A sum of squares for a cluster–Ising model on an infinite chain with second-neighbour bonds

Each site has a spin ½ with Pauli matrices X, Y, Z, and a string is a product of these. H is the sum of h over all shifts of the site numbers. Enclose the ground-state energy per site, e₀, for
  (a) h = −2Z₁Z₂X₃Z₄Z₅ − 3X₁X₂ − 3X₁X₃
  (b) h = −Z₁Z₂X₃Z₄Z₅ − 2Z₁Z₂ − 3Z₁Z₃
  (c) h = −Z₁Z₂X₃Z₄Z₅ − 3Z₁Z₂ − 3Z₁Z₃
  (d) h = −2Z₁Z₂X₃Z₄Z₅ − Z₁Z₂ − Z₁Z₃

Bounds are rounded outwards (lower ones down, upper ones up). Unless stated otherwise, percentages come from the rounded numbers as printed.

(a) Giving each term its own lowest eigenvalue, e₀ ≥ −8. The aim is to write the energy as a constant plus squares A†A, whose means cannot be negative. H is unchanged by shifts. Average the ground state over them, and write ≃ between operators that then have equal means. In A†A, two strings with real coefficients leave a cross term only if they commute, and a relative factor i reverses that. Take
  A₁ = 9X₁X₂ + 2Z₂Z₃X₄Z₅Z₆ − 10X₂X₃ − 2iZ₁Y₂Z₄Z₅
    A₁†A₁ = 189 − 180X₁X₃ + 40Y₂Y₃X₄Z₅Z₆ − 40Z₁Z₂X₃Z₄Z₅ ≃ 189 − 180X₁X₃ + 40Y₁Y₂X₃Z₄Z₅ − 40Z₁Z₂X₃Z₄Z₅
  A₂ = 4X₂X₄ − 4X₁X₄ + 2iY₂Z₃Z₅Z₆ − iZ₂Y₃Z₅Z₆
    A₂†A₂ = 37 − 32X₁X₂ − 16Z₂Z₃X₄Z₅Z₆ − 8Y₂Y₃X₄Z₅Z₆ − 4X₂X₃ ≃ 37 − 36X₁X₂ − 16Z₁Z₂X₃Z₄Z₅ − 8Y₁Y₂X₃Z₄Z₅
Let W = A₁†A₁ + 5A₂†A₂, and compare it with the energy term by term:
operator | coefficient in W | in 60h
Z₁Z₂X₃Z₄Z₅ | −40 + 5·(−16) = −120 | −120
X₁X₂ | 5·(−36) = −180 | −180
X₁X₃ | −180 | −180
Y₁Y₂X₃Z₄Z₅ | 40 + 5·(−8) = 0 | 0
1 | 189 + 5·37 = 374 | 0
So 60h ≃ W − 374. As ⟨W⟩ ≥ 0, e₀ ≥ −187/30 ≥ −6.2334.

For an upper bound, take the uniform mixture with X₁X₂ = X₂X₃ = 1, repeated every two sites. Only products of the fixed strings have nonzero means, so ⟨Z₁Z₂X₃Z₄Z₅⟩ = ⟨Z₂Z₃X₄Z₅Z₆⟩ = 0, ⟨X₁X₃⟩ = ⟨X₂X₄⟩ = 1. The terms of h and of its shift by 1 give e₀ ≤ [−3 − 3 − 3 − 3]/2 = −6.

Hence −6.2334 ≤ e₀ ≤ −6, a gap of 3.9% of the trial energy's depth below the spectrum's mean (at 0). A ring of 12 sites gives −6.068 (uncertified). Of the unrounded lower bound's slack in that ring, in shares rounded to add up, the squares in turn hold 61%, 39%.

(b) Term by term, e₀ ≥ −6. Average as before. Take
  A₁ = 6X₃ + 3iY₃Z₄ + 3iY₃Z₅ − Z₁Z₂Z₄Z₅
    A₁†A₁ = 55 − 36Z₃Z₄ − 36Z₃Z₅ − 12Z₁Z₂X₃Z₄Z₅ + 18Z₄Z₅ ≃ 55 − 18Z₁Z₂ − 36Z₁Z₃ − 12Z₁Z₂X₃Z₄Z₅
Let W = A₁†A₁:
operator | in W | in 12h
Z₁Z₂X₃Z₄Z₅ | −12 | −12
Z₁Z₂ | −18 | −24
Z₁Z₃ | −36 | −36
1 | 55 | 0
So 12h ≃ W − 55 − 6Z₁Z₂. As ⟨W⟩ ≥ 0 and no string's mean exceeds 1 in size, e₀ ≥ (−55 − 6)/12 = −61/12 ≥ −5.0834.

For an upper bound, take the uniform mixture with Z₂Z₃ = Z₂Z₄ = 1, repeated every two sites. Then ⟨Z₁Z₂X₃Z₄Z₅⟩ = ⟨Z₂Z₃X₄Z₅Z₆⟩ = 0, ⟨Z₁Z₂⟩ = ⟨Z₁Z₃⟩ = 1. The terms of h and of its shift by 1 give e₀ ≤ [−2 − 3 − 2 − 3]/2 = −5.

Hence −5.0834 ≤ e₀ ≤ −5, a gap of 1.7% of the trial energy's depth below the spectrum's mean (at 0). A ring of 12 sites gives −5.050.

(c) Term by term, e₀ ≥ −7. Average as before. Take
  A₁ = 6Z₃Z₅ − 3Z₁Z₅ − 3Z₂Z₅ − iZ₁Z₂Y₃Z₄
    A₁†A₁ = 55 − 36Z₁Z₃ − 36Z₂Z₃ − 12Z₁Z₂X₃Z₄Z₅ + 18Z₁Z₂ ≃ 55 − 36Z₁Z₃ − 18Z₁Z₂ − 12Z₁Z₂X₃Z₄Z₅
Let W = A₁†A₁:
operator | in W | in 12h
Z₁Z₂X₃Z₄Z₅ | −12 | −12
Z₁Z₂ | −18 | −36
Z₁Z₃ | −36 | −36
1 | 55 | 0
So 12h ≃ W − 55 − 18Z₁Z₂. Thus e₀ ≥ (−55 − 18)/12 = −73/12 ≥ −6.0834.

For an upper bound, take the uniform mixture with Z₁Z₂ = Z₂Z₃ = 1, repeated every two sites. Then ⟨Z₁Z₂X₃Z₄Z₅⟩ = ⟨Z₂Z₃X₄Z₅Z₆⟩ = 0, ⟨Z₁Z₃⟩ = ⟨Z₂Z₄⟩ = 1. The terms of h and of its shift by 1 give e₀ ≤ [−3 − 3 − 3 − 3]/2 = −6.

Hence −6.0834 ≤ e₀ ≤ −6, a gap of 1.4% of the trial energy's depth below the spectrum's mean (at 0). A ring of 12 sites gives −6.042.

(d) Term by term, e₀ ≥ −4. Average as before. Take
  A₁ = 3Z₃Z₄ + 5Z₃Z₅ − 9Z₄Z₅ + 2iY₄Z₆ + 6Z₁Z₂X₃
    A₁†A₁ = 155 + 30Z₄Z₅ − 54Z₃Z₅ + 12Z₃X₄Z₆ − 90Z₃Z₄ − 36X₄Z₅Z₆ − 108Z₁Z₂X₃Z₄Z₅ ≃ 155 − 60Z₁Z₂ − 54Z₁Z₃ + 12Z₁X₂Z₄ − 36X₁Z₂Z₃ − 108Z₁Z₂X₃Z₄Z₅
  A₂ = 6Z₁ − 11Z₃ + 12iZ₁Z₂Y₃Z₄Z₅ + Z₁X₂Z₃Z₄ + 5Z₁X₃Z₄Z₅
    A₂†A₂ = 327 − 132Z₁Z₃ + 12X₂Z₃Z₄ + 60X₃Z₄Z₅ − 264Z₁Z₂X₃Z₄Z₅ − 22Z₁X₂Z₄ − 120Z₂Z₃ ≃ 327 − 132Z₁Z₃ + 72X₁Z₂Z₃ − 264Z₁Z₂X₃Z₄Z₅ − 22Z₁X₂Z₄ − 120Z₁Z₂
Let W = 2A₁†A₁ + A₂†A₂:
operator | in W | in 240h
Z₁Z₂X₃Z₄Z₅ | 2·(−108) − 264 = −480 | −480
Z₁Z₂ | 2·(−60) − 120 = −240 | −240
Z₁Z₃ | 2·(−54) − 132 = −240 | −240
Z₁X₂Z₄ | 2·12 − 22 = 2 | 0
X₁Z₂Z₃ | 2·(−36) + 72 = 0 | 0
1 | 2·155 + 327 = 637 | 0
So 240h ≃ W − 637 − 2Z₁X₂Z₄. Thus e₀ ≥ (−637 − 2)/240 = −2.6625.

For an upper bound, start from the uniform mixture with Z₂Z₃ = Z₂Z₄ = 1, repeated every two sites. With c = cos θ and s = sin θ, U = exp(iθG/2) has U†PU = cP + i·sPG if P anticommutes with G. Apply U, with all its repeats, in turn for
  G = Z₂Z₃Y₄Z₆, c₁ = 15/17, s₁ = −8/17
  G = Z₁Y₃Z₄Z₅, c₂ = 12/13, s₂ = −5/13
Only products of the fixed strings have nonzero means in the starting state, so ⟨Z₁Z₂X₃Z₄Z₅⟩ = −c₁s₂ = 75/221, ⟨Z₁Z₂⟩ = ⟨Z₂Z₃⟩ = c₁c₂ = 180/221, ⟨Z₁Z₃⟩ = c₂² = 144/169, ⟨Z₂Z₃X₄Z₅Z₆⟩ = −s₁c₂ = 96/221, ⟨Z₂Z₄⟩ = c₁² = 225/289. The terms of h and of its shift by 1 give e₀ ≤ [−2·(75/221) − 180/221 − 144/169 − 2·(96/221) − 180/221 − 225/289]/2 ≤ −2.4035.

Hence −2.6625 ≤ e₀ ≤ −2.4035, a gap of 11% of the trial energy's depth below the spectrum's mean (at 0). A ring of 12 sites gives −2.517. The squares hold 35%, 61%, and the leftover terms 4%.